Exactly solvable pieces for the SU(3) Heisenberg model on the Lieb lattice

SU(3) spins, each with three colours, sit on the infinite Lieb lattice (a square lattice with an extra site on every bond). Its 2D cell has three sites (A, B1, B2), and B1(0,1) is B1 shifted by (0,1) cells. Each cell's four bonds are equivalent, with J = 1: A–B1, A–B1(0,1), A–B2, A–B2(1,0).
H = Σ J Pᵢⱼ counts each bond once, and Pᵢⱼ swaps two sites' colours. Bound the ground-state energy per site, e.

Decimal bounds are rounded outwards (lower ones down, upper ones up). Gaps and percentages come from the printed numbers.

Let p be the mean of ⟨P⟩ over the bonds. There are 4/3 bonds per site, so e = (4/3)p. An operator inequality on a small piece, averaged over its symmetry copies, constrains p in any state. Minimizing e under such constraints gives a lower bound. A piece's sites are numbered as listed. The sum C of all swaps within a set equals Σ (column − row) over the boxes of its Young diagram, which has at most three rows, and subsets' diagrams combine by the Littlewood–Richardson rule. Diagrams are given by row lengths, in the order of the C terms.

Single bonds allow −1 ≤ p ≤ 1, so e ≥ −4/3, with the optimum p = −1.

Stars.
(a) On the four-arm star {A, B1, B2, B1(0,1), B2(1,0)}, P₁₂+P₁₃+P₁₄+P₁₅ = C(1…5) − C(2…5) has minimum −2, at [2,2,1] [2,2] (C = −2, 0) and [3,1,1] [3,1] (C = 0, 2), and next −1, at [4,1] [4] (C = 5, 6). Its four bonds give 4p ≥ −2, which the last optimum's −4 violates.
By (a), e = (1/3)(4p) ≥ −2/3, now at p = −1/2.

Trial states give upper bounds.
A group of n sites, antisymmetrized in n colours, has P = −1 inside. Between groups of n and m sites with s colours in common, ⟨P⟩ = s/(nm).
Colour {A, B1(0,1)} with 1,2, {B1, A(0,−1)} with 1,3, {B2} with 3 and {B2(0,1)} with 2, and repeat by (1,0) and (0,2). Then p = (2 × (−1) + 4 × 0 + 2 × 1/4)/8 = −3/16, so e ≤ −1/4 = −0.25.
Colour {A, B1, B2} with 1,2,3, and repeat in every cell. Then p = (2 × (−1) + 2 × 1/3)/4 = −1/3, so e ≤ −4/9 < −0.4444.
Random colours have e = 4/9, and the second state gains 8/9 on that.

Each row keeps the pieces above it, except in the last column. Gaps run from the exact fractions above to the −4/9 of the second state, relative to that gain.
pieces added | inequalities kept for these pieces (the strongest for each left side) | e ≥ | gap | e ≥ from these and single bonds
single bonds | 2 | −1.3334 | 100% | −1.3334
stars | 1 | −0.6667 | 25% | −0.6667

So −0.6667 ≤ e ≤ −0.4444.

With unweighted pieces alone, the bound depends on the number of colours as follows:
colours | inequalities that decide | e ≥
2 | 4p ≥ −1 (four-arm star) | −1/3
3 | 4p ≥ −2 (four-arm star) | −2/3
4 | 4p ≥ −3 (four-arm star) | −1
5, 6 or 8 | p ≥ −1 (bond) | −4/3